OH⁸⁺ at a bond length of 0.4, 4dπ state: a lower bound for an excited state, by cutting at its nodes

An electron moves around two fixed nuclei on the z axis: A, of charge 8, at z = −0.2, and B, of charge 1, at z = 0.2. Its distances are a from A and b from B. In atomic units, without the constant Coulomb energy between A and B,
  H = −∇²/2 + V, with V = −8/a − 1/b.
Use the prolate spheroidal coordinates λ = 5(a + b)/2 and μ = 5(a − b)/2, and let p = λ² − μ², so that λ ≥ 1, −1 ≤ μ ≤ 1 and V = 35μ/p − 45λ/p. The eigenfunctions with angular momentum 1 about the axis can be taken to be (x + iy) times a function of λ times a function of μ. E is the energy of the one with one node in λ and one node in μ, named here by its united-atom limit. Numerically, E ≈ −2.54037 (computed). The task is to prove E ≥ −2.543 without a basis set.

With the factor x + iy taken out, 0.08p(H + 2.543) acts as the sum of
  L = −(λ² − 1)∂²/∂λ² − 4λ∂/∂λ + 0.20344λ² − 3.6λ and
  M = −(1 − μ²)∂²/∂μ² + 4μ∂/∂μ + 2.8μ − 0.20344μ².
Let F be L's eigenvalue with one node, and G be M's with one node. If −2.543 is replaced by a higher energy, F + G falls, because p > 0, and it vanishes at E. So the claim is that F + G ≥ 0. Numerically F ≈ −3.9845 and G ≈ 3.9949, so the two lower bounds can afford to lose 0.0104 between them.

To bound an eigenvalue with n nodes, cut the range at any n points. Vanishing there is n conditions, so by the min–max principle the eigenvalue is at least the lowest of the pieces' own lowest eigenvalues, for functions that vanish at the cuts. Nothing is lost if the cuts are at the true nodes. By Barta's inequality, a piece's lowest eigenvalue is at least the infimum of w = Lφ/φ, or Mφ/φ, for any smooth φ that is positive inside it. Take φ to be exp(−S) times a factor that vanishes at the cuts, with separate coefficients in S on each piece. Each round works on one variable, and first tries moving its cuts, if any are free to move. If there are none, or that wins back too little of the loss, it adds a term instead. The terms to try are drawn at random from a short list, with some constants sized from the computed mean of λ on its outermost piece. They are judged by the total over the pieces, since moving the cuts can share out a gain. Optimized values are only computed. The losses come from the printed numbers, as does the final percentage, which is rounded up.

A hydrogen-like 4d orbital with this energy has its radial node at r ≈ 1.33. At that distance from the axis in the midplane, λ = √(1 + 25r²), so first cut at λ = 6.7.
On 1 ≤ λ ≤ 6.7, with φ = (6.7 − λ) exp(−αλ),
  w = −α²(λ² − 1) + (4α − 3.6)λ + 0.20344λ² − 2α(λ² − 1)/(6.7 − λ) + 4λ/(6.7 − λ).
The best choice is α ≈ 0.202, for which inf w ≈ −4.85.
On λ ≥ 6.7, with φ = (λ − 6.7) exp(−αλ),
  w = −α²(λ² − 1) + (4α − 3.6)λ + 0.20344λ² + 2α(λ² − 1)/(λ − 6.7) − 4λ/(λ − 6.7).
The best choice is α ≈ 0.368, for which inf w ≈ −4.81.

First cut μ at the node of the united atom's spherical harmonic, μ = 0.
On −1 ≤ μ ≤ 0, with φ = −μ exp(−αμ),
  w = 2α(1 − μ²)/μ + 4 − α²(1 − μ²) + (2.8 − 4α)μ − 0.20344μ².
The best choice is α ≈ 0.000, for which inf w ≈ 1.00.
On 0 ≤ μ ≤ 1, with φ = μ exp(−αμ),
  w = 2α(1 − μ²)/μ + 4 − α²(1 − μ²) + (2.8 − 4α)μ − 0.20344μ².
The best choice is α ≈ 0.209, for which inf w ≈ 5.52.

Round 1. The bounds lose 0.87 on F and 3.0 on G, so work on G. The lowest piece is −1 ≤ μ ≤ 0. A piece's level rises as it shrinks, so adjust the cut numerically, towards equal bounds. Rounded, the new cut is at μ = −0.2216, and inf w on the pieces is 3.9935 and 3.9934.

Round 2. The bounds lose 0.87 on F and 0.0015 on G, so work on F. An attempt to move the cut gains little. The piece whose bound is furthest below its own computed level is λ ≥ 6.7, where the best S is about 0.368λ, for which w is 13.00, −3.56, −4.66, 7.15 and 71.65 at λ = 7, 9, 13, 24 and 44. Try another term in S:
  term | inf w on each piece
  1/(10 + λ) | −4.264, −3.925
  λ³ | −4.536, −4.809
  ln(1 + λ) | −4.111, −3.917
  1/(1 + λ) | −4.187, −4.062
  ln(λ) | −4.140, −3.846
On the unbounded piece, λ² or λ³ would send w to −∞, so neither is ever used there, and the last entry in such a row is just the old bound.
Keep ln(λ), which has the highest total, so that S = αλ + β ln(λ).

Round 3. The bounds lose 0.16 on F and 0.0015 on G, so work on F. The lowest piece is 1 ≤ λ ≤ 6.7. A piece's level rises as it shrinks, so adjust the cut numerically, towards equal bounds. Rounded, the new cut is at λ = 6.624, and inf w on the pieces is −4.063 and −4.064.

Round 4. The bounds lose 0.080 on F and 0.0015 on G, so work on F. An attempt to move the cut gains little. The piece whose bound is furthest below its own computed level is 1 ≤ λ ≤ 6.624, where the best S is about 0.4057λ − 0.75 ln(λ), for which w is −3.919, −3.944, −4.061, −3.892 and −1.537 at λ = 1.3, 2.5, 3.8, 5 and 6.2. Try another term in S:
  term | inf w on each piece
  ln(1 + λ) | −3.970, −4.042
  1/(10 + λ) | −3.989, −4.040
  ln(10 + λ) | −3.996, −4.051
Keep ln(1 + λ), which has the highest total, so that S = αλ + β ln(λ) + γ ln(1 + λ).

Round 5. The bounds lose 0.058 on F and 0.0015 on G, so work on F. The lowest piece is λ ≥ 6.624. A piece's level rises as it shrinks, so adjust the cut numerically, towards equal bounds. Rounded, the new cut is at λ = 6.6434, and inf w on the pieces is −3.9909 and −3.9910.

The bounds are now about −3.9910 and 3.9934, whose sum is safely positive. So it is enough to prove F ≥ −3.992 and G ≥ 3.992. On each piece, try subsets of the terms, and keep the fewest that leave room for rounding. Round their coefficients one at a time, optimizing the rest again. With these rounded coefficients, each piece's inequality is one for a polynomial on an interval, and is proved by Bernstein subdivision:
  1 ≤ λ ≤ 6.6434: φ = (6.6434 − λ) exp(−S) with S = 0.4568λ − 0.502 ln(λ) − 0.56 ln(1 + λ) gives w ≥ −3.992
  λ ≥ 6.6434: φ = (λ − 6.6434) exp(−S) with S = 0.45101λ − 0.663 ln(λ) − 0.33 ln(1 + λ) gives w ≥ −3.992
  −1 ≤ μ ≤ −0.2216: φ = (−0.2216 − μ) exp(−S) with S = 0.465μ gives w ≥ 3.992
  −0.2216 ≤ μ ≤ 1: φ = (0.2216 + μ) exp(−S) with S = 0.468μ gives w ≥ 3.992
Hence F + G ≥ 0, and E ≥ −2.543, which is within 0.11% of the computed E.